A dodecomino in the magnetic field B = 2

■ ■ · ·
■ ■ ■ ■
■ ■ ■ ·
■ ■ ■ ·

These unit squares have the origin at the picture's lower left corner. Bound the lowest eigenvalue λ₁ of the continuum (−i∇ − A)², with curl A = B and hard walls.

Bounds, including that on |A|, are rounded outwards (lower ones down, upper ones up). Percentages come from the printed bounds.

The flux is 2×12/2π = 3.82 quanta. Take A = B(−0.5y + 1, 0.5x − 0.8).

hull corner | A/B | squared
(0, 4) | (−1, −0.8) | 1.64
(0, 0) | (1, −0.8) | 1.64
(3, 0) | (1, 0.7) | 1.49
(4, 2) | (0, 1.2) | 1.44
(4, 3) | (−0.5, 1.2) | 1.69
(2, 4) | (−1, 0.2) | 1.04

So |A| ≤ 1.3B, and by the triangle inequality no √λₙ moves faster than 1.3 per unit of B. If the bound so carried for level n exceeds Ritz value n − 1, Lehmann–Goerisch restores tight lower bounds below n. Each step thus spends at least one level. At B = 0, where Lehmann–Goerisch starts the chain from Liu's bound on a higher level, 1.9277 ≤ λ₁ ≤ 1.9279. Each row carries one bound to the next field, checks it against the Ritz value below it, and encloses λ₁ there.

at the old B | new B | carried bound | Ritz | λ₁
λ₃₀ ≥ 40.38 | 0.04 | (√40.38 − 0.052)² ≥ 39.72 | λ₂₉ ≤ 38.64 | 1.927 to 1.929
λ₂₉ ≥ 38.31 | 0.06 | (√38.31 − 0.026)² ≥ 37.98 | λ₂₈ ≤ 37.32 | 1.928 to 1.929
λ₂₈ ≥ 36.89 | 0.14 | (√36.89 − 0.104)² ≥ 35.63 | λ₂₇ ≤ 34.90 | 1.930 to 1.932
λ₂₇ ≥ 34.63 | 0.18 | (√34.63 − 0.052)² ≥ 34.02 | λ₂₆ ≤ 33.49 | 1.933 to 1.934
λ₂₅ ≥ 33.02 | 0.2 | (√33.02 − 0.026)² ≥ 32.72 | λ₂₄ ≤ 31.96 | 1.934 to 1.935
λ₂₄ ≥ 31.73 | 0.26 | (√31.73 − 0.078)² ≥ 30.85 | λ₂₃ ≤ 30.44 | 1.938 to 1.939
λ₂₂ ≥ 29.47 | 0.28 | (√29.47 − 0.026)² ≥ 29.18 | λ₂₁ ≤ 28.62 | 1.940 to 1.941
λ₂₁ ≥ 28.40 | 0.4 | (√28.40 − 0.156)² ≥ 26.76 | λ₂₀ ≤ 26.43 | 1.953 to 1.954
λ₁₉ ≥ 25.78 | 0.46 | (√25.78 − 0.078)² ≥ 24.99 | λ₁₈ ≤ 24.73 | 1.962 to 1.963
λ₁₇ ≥ 24.01 | 0.62 | (√24.01 − 0.208)² ≥ 22.01 | λ₁₆ ≤ 21.71 | 1.990 to 1.991
λ₁₆ ≥ 21.63 | 0.66 | (√21.63 − 0.052)² ≥ 21.14 | λ₁₅ ≤ 20.88 | 1.998 to 1.999
λ₁₅ ≥ 20.82 | 0.8 | (√20.82 − 0.182)² ≥ 19.19 | λ₁₄ ≤ 19.08 | 2.031 to 2.032
λ₁₃ ≥ 18.66 | 0.9 | (√18.66 − 0.13)² ≥ 17.55 | λ₁₂ ≤ 17.46 | 2.058 to 2.059
λ₁₂ ≥ 17.41 | 1.04 | (√17.41 − 0.182)² ≥ 15.92 | λ₁₁ ≤ 15.78 | 2.101 to 2.103
λ₁₁ ≥ 15.72 | 1.14 | (√15.72 − 0.13)² ≥ 14.70 | λ₁₀ ≤ 14.49 | 2.136 to 2.137
λ₁₀ ≥ 14.45 | 1.22 | (√14.45 − 0.104)² ≥ 13.67 | λ₉ ≤ 13.53 | 2.166 to 2.167
λ₉ ≥ 13.50 | 1.38 | (√13.50 − 0.208)² ≥ 12.01 | λ₈ ≤ 11.86 | 2.231 to 2.232
λ₈ ≥ 11.83 | 1.44 | (√11.83 − 0.078)² ≥ 11.29 | λ₇ ≤ 11.14 | 2.257 to 2.258
λ₇ ≥ 11.09 | 1.52 | (√11.09 − 0.104)² ≥ 10.40 | λ₆ ≤ 10.20 | 2.294 to 2.295
λ₆ ≥ 10.16 | 1.8 | (√10.16 − 0.364)² ≥ 7.972 | λ₅ ≤ 7.912 | 2.435 to 2.436
λ₅ ≥ 7.889 | 1.88 | (√7.889 − 0.104)² ≥ 7.315 | λ₄ ≤ 7.261 | 2.479 to 2.480
λ₄ ≥ 7.222 | 2 | (√7.222 − 0.156)² ≥ 6.407 | λ₃ ≤ 5.355 | 2.54892 to 2.54905

After 22 steps with 1141 quintic functions (6.8 s), 2.54892 ≤ λ₁ ≤ 2.54905, a width of 0.021% of the magnetic shift, which is about 2.54905 − 1.9277 = 0.62135. Also 3.720 ≤ λ₂ ≤ 3.722 and 5.352 ≤ λ₃ ≤ 5.355. The Landau bound λ₁ ≥ B reaches 78% of λ₁, and the diamagnetic bound, which is the field-free 1.9277, reaches 76%. Uncertified, the field-free state has the position covariance C ≈ [0.298, −0.043; −0.043, 0.427], so its shift B² det C/tr C ≈ 0.692 in the best linear gauge is 1.11 times the true one.